Covering a molecule with small reduced density matrices: 7 electrons in 6 orbitals of CaS⁻ at 3.70 Å

CaS⁻, with its nuclei 3.70 Å apart along z. We keep 7 electrons in 6 localized ROHF/def2-TZVP orbitals of the doublet, and freeze the other 30. Filled in the mean field: 1 = s(Ca), 2 = px(S), 3 = py(S). Half filled: 4 = pz(S). Empty: 5 = px(Ca), 6 = pz(Ca).

H = Σ h_pq E_pq + ½ Σ (pq|rs)(E_pq E_rs − δ_qr E_ps), where E_pq = a_p†a_q + b_p†b_q, and a and b annihilate up and down electrons. Our bounds are for this finite model, defined by these rounded integrals, with h_pq = h_qp, (pq|rs) = (qp|rs) = (rs|pq) and all others zero. All energies are in millihartree.
h11 = −883, h22 = −1916, h33 = −1916, h44 = −1929, h55 = −827, h66 = −1003, h14 = 145, h16 = −128, h25 = 105, h46 = −160
(11|11) = 209, (11|22) = 120, (11|33) = 120, (11|44) = 128, (11|55) = 194, (11|66) = 187, (22|22) = 429, (22|33) = 383, (22|44) = 382, (22|55) = 132, (22|66) = 179, (33|33) = 429, (33|44) = 382, (33|55) = 129, (33|66) = 179, (44|44) = 431, (44|55) = 136, (44|66) = 191, (55|55) = 203, (55|66) = 180, (66|66) = 206
(12|12) = 1, (13|13) = 1, (14|14) = 6, (15|15) = 44, (16|16) = 33, (23|23) = 23, (24|24) = 23, (25|25) = 5, (26|26) = 4, (34|34) = 23, (35|35) = 1, (36|36) = 4, (45|45) = 1, (46|46) = 19, (56|56) = 14
(11|14) = 8, (11|16) = −7, (11|25) = 5, (11|46) = −15, (22|14) = −31, (22|16) = 26, (22|25) = −33, (22|46) = 47, (33|14) = −31, (33|16) = 26, (33|25) = −28, (33|46) = 47, (44|14) = −35, (44|16) = 28, (44|25) = −27, (44|46) = 53, (55|14) = 4, (55|16) = 8, (55|25) = 6, (55|46) = −12, (66|14) = −7, (66|16) = 16, (66|25) = 1, (66|46) = −8
(12|15) = 3, (12|24) = −3, (12|56) = 2, (13|34) = −3, (14|16) = −9, (14|25) = 3, (14|46) = −5, (15|24) = −2, (15|26) = 4, (15|45) = 4, (15|56) = 9, (16|25) = 1, (23|35) = −3, (24|26) = 4, (24|45) = −2, (24|56) = −3, (25|46) = −7, (26|45) = −1, (26|56) = 3, (34|36) = 4, (45|56) = −1

We want to raise a lower bound on the energy E of the lowest doublet by treating small clusters of orbitals exactly. Which clusters should they be, and how much does it matter that they agree where they overlap? The variational 2-RDM (two-electron reduced density matrix) lower bound, or bootstrap, is a semidefinite program. Its unknowns are the one- and two-body moments (expectation values), and it minimizes ⟨H⟩ under conditions that the true state meets. The moments that it finds, the minimizer, need not be those of any state. They can be taken real, and averaged over spin rotations and the changes of orbitals' signs that leave H unchanged. For an open shell, averaging over rotations makes the program smaller but the bound weaker. We start with the sum rules ⟨N⟩ = 7, ⟨E_pq N⟩ = 7⟨E_pq⟩ and ⟨S²⟩ = ¾, and with ⟨O†O⟩ ≥ 0 for every O that removes two electrons (the P condition), adds two (Q) or moves one (G). At each step we try several further conditions, and keep the cheapest that gains at least two thirds as much as the best.

For orbital 1, say, α1 = a1†a1, β1 = b1†b1, α1′ = 1 − α1, n1 = E11, m1 = 2 − n1, q1 = n1 − 1, S1 is its spin, and z1, s1 and d1 project on zero, single and double occupation. A configuration lists the number of electrons in each orbital. The upper bound comes from a truncated configuration-interaction (CI) trial state, here CI in the configurations 212200, 012220, 012202, 212101, 112120, 212002, 022210, 202210, 122110, 012121, 202111 and 102211, at −6134.042. Its main configurations, with their weights rounded down, are 212200 94.3%, 012220 4.0%, 012202 0.68%, 212101 0.37%, 112120 0.18%, 212002 0.11%. We build several such states with the help of full CI, which is affordable here, and pick one with a small error. Full CI also guides the search, by showing how much is left to gain. Numbers are computed in floating point unless they are called proved. Proved bounds are rounded outwards. Unproved energies and gains can be off by 1 in their last digit, as we round them so that they add up. Working uses the printed numbers, an expectation value given without working uses the unrounded moments, and a 0 may be a small number rounded.

Step 1. P, Q and G give −6139.866, which leaves a gap of 5.824. We show a few of the moments, rounded, in units of 10⁻⁴. We mostly pick ones that differ a lot from the trial state's, or that a test below depends on.
moment | meaning | trial state | minimizer
d6 | pz(Ca) doubly occupied | 80 | 242
m4 | holes in pz(S) | 84 | 2986
q2 | excess electrons in px(S) | −2 | 4794
s2 | px(S) singly occupied | 9981 | 5167
S4·S6 | spin correlation of pz(S) and pz(Ca) | −21 | −286
E64 | an electron from pz(S) to pz(Ca) | −749 | −1043
E61² | a pair from s(Ca) to pz(Ca) | −1608 | −2448
Against the trial state, the minimizer changes the terms of H that move no electrons by +11.66. Among the others, it saves most on moving an electron from pz(S) to pz(Ca) (−5.55), then a pair from s(Ca) to pz(Ca) (−2.77), then an electron from px(S) to px(Ca) (−2.49).

Erdahl's T1 condition is ⟨O†O + OO†⟩ ≥ 0 for any sum O of products of three annihilators. The three-body terms cancel. T2 is like T1, but for products of a creator followed by two annihilators. The negative eigenvalues of the whole T1 matrix, over spin orbitals, add up to −3117 in those units, with most weight on products of the orbitals 146 (19%), 125 (16%), 156 (15%) and 145 (7%). Those of T2 add up to −10268, led by 5†46 (8%), 6†46 (7%), 5†16 (6%) and 1†12 (5%).

To find the numbered tests, we scan thousands of simple inequalities at the minimizer, and pick a few that it breaks, favouring short ones with a large estimated gain.

(1) The spin of pz(Ca) can't pair fully with px(S) and pz(S) at once. They have spin j ≤ 1, and its product with a spin ½ is at least −(j + 1)/2. So S6·(S2 + S4) ≥ −s6.
⟨s6 + S2·S6 + S4·S6⟩ = 152 + (−49) + (−286) = −183, which is impossible. The trial state gives 1.7.

(2) An odd number of electrons in pz(S) leaves a net spin. With Y = m4 − 1 and T = S4 + 2 S6, Y + 2Tz is odd, so its square is at least 1, and averaging over rotations gives 3Y² + 4T² ≥ 3.
⟨Y²⟩ = ⟨1 − m4 + 2 z4⟩ = 10000 − 2986 + 2(67) = 7148
⟨T²⟩ = ⟨¾ s4 + 3 s6 + 4 S4·S6⟩ = ¾(2853) + 3(152) + 4(−286) ≈ 1452
⟨3Y² + 4T² − 3⟩ = 3(7148) + 4(1452) − 30000 = −2748, which is impossible. The trial state gives 161.

We can ask that a few orbitals have a positive reduced density matrix, with only the electron numbers and spins that the other orbitals can complete. Its higher moments are new unknowns, shared with any other condition on those orbitals.
A condition's cost is its number of Lagrange multipliers: one for an equation or inequality, and r(r + 1)/2 for each spin block with r rows, which makes 2034 for P, Q and G. Its least eigenvalue is that of its matrix at the current minimizer, in the moments' units, with a row for each distinct product of operators. Its gain is the rise in the bound when we add it and solve again. A density matrix has a row for each allowed state. Higher moments are chosen to make the least eigenvalue as large as possible, even where kept conditions share them.
We rank the small sets of orbitals by an estimate of their gain, and try the leading ones and a few others.
condition | cost | least eigenvalue | gain
density matrix of {4,6} | 15 | −29 | 0.538
density matrix of {1,4,5} | 104 | −13 | 0.388
density matrix of {1,4,6} | 104 | −15 | 1.428
density matrix of {2,4,6} | 104 | −8.5 | 0.628
density matrix of {4,5,6} | 104 | −9.1 | 0.970
We keep the density matrix of {1,4,6}, and the gap falls to 4.396.

T2′ extends T2 by letting each of its two squares add its own single annihilators, on any of the same orbitals, to O. Braces limit O to some orbitals. Doublet or quartet limits O to that spin. Three-positivity is ⟨O†O⟩ ≥ 0 for every O with terms of degree one and three, with the three-body moments as new unknowns.
How much of that density matrix was needed? Each of these follows from it, and is tried in its place.
condition | cost | least eigenvalue | gain | part of its gain
T1 on {1,4,6} | 37 | −161 | 0.147 | 10%
quartet T2 on {1,4,6} | 45 | −134 | 0.628 | 44%
density matrices of {1,4}, {1,6} and {4,6} | 45 | −50 | 0.563 | 39%
T2′ on {1,4,6} | 606 | −160 | 0.862 | 60%
T1 on {1,4,6} plus T2′ on {1,4,6} | 643 | – | 0.862 | 60%
three-positivity on {1,4,6} | 1094 | −174 | 1.422 | over 99%

Step 2.
moment | meaning | trial state | minimizer
q2 | excess electrons in px(S) | −2 | 6763
s2 | px(S) singly occupied | 9981 | 3191
m1n6 | holes in s(Ca) times electrons in pz(Ca) | 278 | 814
S2·S5 | spin correlation of px(S) and px(Ca) | 0 | −241
E61² | a pair from s(Ca) to pz(Ca) | −1608 | −2351

(3) This tests the amplitude for moving an electron from s(Ca) to pz(Ca) with the T1 operators u = b1a5a6 and v = a1b1a5, writing (u,v) for ⟨u†v + vu†⟩.
(u,u) = ⟨β1α5α6 + β1′α5′α6′⟩ = ⟨½ m1 − ¼ m1n5 − ¼ m1n6 + ¼ n5n6 − ⅓ S1·S5 − ⅓ S1·S6 + ⅓ S5·S6⟩ = ½(1235) − ¼(1937) − ¼(814) + ¼(233) − ⅓(13) − ⅓(−4) + ⅓(−17) ≈ −20.7, which is already impossible
(v,v) = ⟨α1β1α5 + α1′β1′α5′⟩ = ⟨½ n5 + z1 − ½ m1n5⟩ = ½(1067) + 568 − ½(1937) = 133
(u,v) = ⟨−a6†a1β1′ + a6†a1α5⟩ = ⟨−½ E61m1 + ⅙ E61n5 − ⅙ E51E65⟩ = −½(−62) + ⅙(52) − ⅙(−79) ≈ 53
For O = 3u − v, (O,O) = 9(−20.7) + 133 − 6(53) ≈ −371, which is impossible. The trial state gives 124.

(4) The spin of px(S) can couple to px(Ca) only while that holds one electron, and S2·S5 is −¾ in a singlet and ¼ in a triplet. So S2·S5 ≥ −¾ s5.
⟨¾ s5 + S2·S5⟩ = ¾(121) + (−241) ≈ −150, which is impossible. The trial state gives 14.4.

An independent density matrix keeps its higher moments to itself, which matters only if it has two or more orbitals in common with another.
condition | cost | least eigenvalue | gain if independent | gain
density matrix of {2,5} | 15 | −25 | – | 0.079
density matrix of {1,2,5} | 104 | −13 | – | 0.422
density matrix of {1,3,4} | 104 | −3.5 | 0.012 | 0.013
density matrix of {1,5,6} | 104 | −4.7 | 0.592 | 0.823
density matrix of {2,3,5} | 104 | −7.0 | – | 0.142
density matrix of {4,5,6} | 104 | −2.8 | 0.084 | 0.122
We keep the density matrix of {1,5,6}, and the gap falls to 3.573.

Step 3.
moment | meaning | trial state | minimizer
q2 | excess electrons in px(S) | −2 | 6755
s2 | px(S) singly occupied | 9981 | 3205
m1n5 | holes in s(Ca) times electrons in px(Ca) | 1688 | 2006
S2·S5 | spin correlation of px(S) and px(Ca) | 0 | −274
E64 | an electron from pz(S) to pz(Ca) | −749 | −859

The negative eigenvalues of T1 add up to −1349, led by 125 (34%), 156 (14%), 145 (9%) and 146 (8%). Those of T2 add up to −4532, led by 5†25 (13%), 1†12 (10%), 1†15 (8%) and 5†15 (7%).

(5) An odd number of electrons in s(Ca), px(S) and px(Ca) leaves a net spin. With Y = m1 − q2 − n5 and T = S1 − S2 − S5, Y + 2Tz is odd, so 3Y² + 4T² ≥ 3.
⟨Y²⟩ = ⟨1 + m1 + n5 + 2 z1 − s2 + 2 d5 − 2 m1q2 − 2 m1n5 + 2 q2n5⟩ = 10000 + 1306 + 1099 + 2(579) − 3205 + 2(480) − 2(212) − 2(2006) + 2(−40) = 6802
⟨T²⟩ = ⟨¾ s1 + ¾ s2 + ¾ s5 − 2 S1·S2 − 2 S1·S5 + 2 S2·S5⟩ = ¾(148) + ¾(3205) + ¾(139) − 2(174) − 2(10) + 2(−274) = 1703
⟨3Y² + 4T² − 3⟩ = 3(6802) + 4(1703) − 30000 = −2782, which is impossible. The trial state gives 970.

condition | cost | least eigenvalue | gain if independent | gain
density matrix of {1,2,3} | 104 | −17 | – | 0.196
density matrix of {1,2,5} | 104 | −18 | 0.477 | 0.575
density matrix of {2,3,5} | 104 | −7.6 | – | 0.229
density matrix of {2,5,6} | 104 | −7.3 | 0.233 | 0.236
The last addition has raised the gain of the density matrix of {1,2,5} from 0.422 to 0.575. We keep the density matrix of {1,2,5}, and the gap falls to 2.998.

Step 4.
moment | meaning | trial state | minimizer
m3 | holes in py(S) | 0 | 2403
q2 | excess electrons in px(S) | −2 | 4576
s2 | px(S) singly occupied | 9981 | 5398
E52 | an electron from px(S) to px(Ca) | −223 | 512
E64 | an electron from pz(S) to pz(Ca) | −749 | −852
Against the trial state, the minimizer changes the terms of H that move no electrons by +6.85. Among the others, it saves most on moving an electron from pz(S) to pz(Ca) (−2.52), then an electron from px(S) to px(Ca) (−1.59), then a pair from s(Ca) to pz(Ca) (−1.30).

condition | cost | least eigenvalue | gain if independent | gain
density matrix of {1,3,4} | 104 | −3.2 | 0.008 | 0.012
density matrix of {1,4,5} | 104 | −3.6 | 0.078 | 0.212
density matrix of {2,3,5} | 104 | −3.4 | 0.014 | 0.017
density matrix of {2,4,6} | 104 | −1.8 | 0.093 | 0.146
density matrix of {2,5,6} | 104 | −0.83 | 0.013 | 0.035
density matrix of {3,4,5} | 104 | 0.09 | – | 0.000
The last addition has cut the gain of the density matrix of {2,3,5} from 0.229 to 0.017. We keep the density matrix of {1,4,5}, and the gap falls to 2.786.

In one more step we solve with 3 conditions, but the one that we would keep narrows the gap by only 4%. We stop without it.

These four additions cost 416. Leaving out each addition in turn would lose 1.380, 1.036, 0.620 and 0.212. For comparison, P, Q and G would leave 2.519 with the density matrices of all triples at a cost of 2080, or 2.770 with all of T1 at a cost of 2695, or 0.519 with all of T2′ at a cost of 30201.

For the member of the multiplet with Sz = S, which S₊ annihilates, instead of the average over rotations, P, Q and G alone would cost 5772 and leave an energy gap of 3.645.

For the conditions that we kept, the Lagrange multipliers write H as a constant plus terms with nonnegative expectation values (a sum-of-squares certificate, too long to print). Rounding them and the trial state, checking in exact arithmetic and rounding the result outwards proves −6136.829 ≤ E ≤ −6134.042.
Evaluating the certificate in the trial state shows where the remaining gap is, rounded so as to add up: 0.139 in P, 0.519 in Q, 1.635 in G, 0.239 in the density matrix of {1,4,6}, 0.161 in the density matrix of {1,5,6}, 0.061 in the density matrix of {1,2,5} and 0.032 in the density matrix of {1,4,5}. Full CI gives −6134.223, so 0.181 of the gap is the trial state's own error.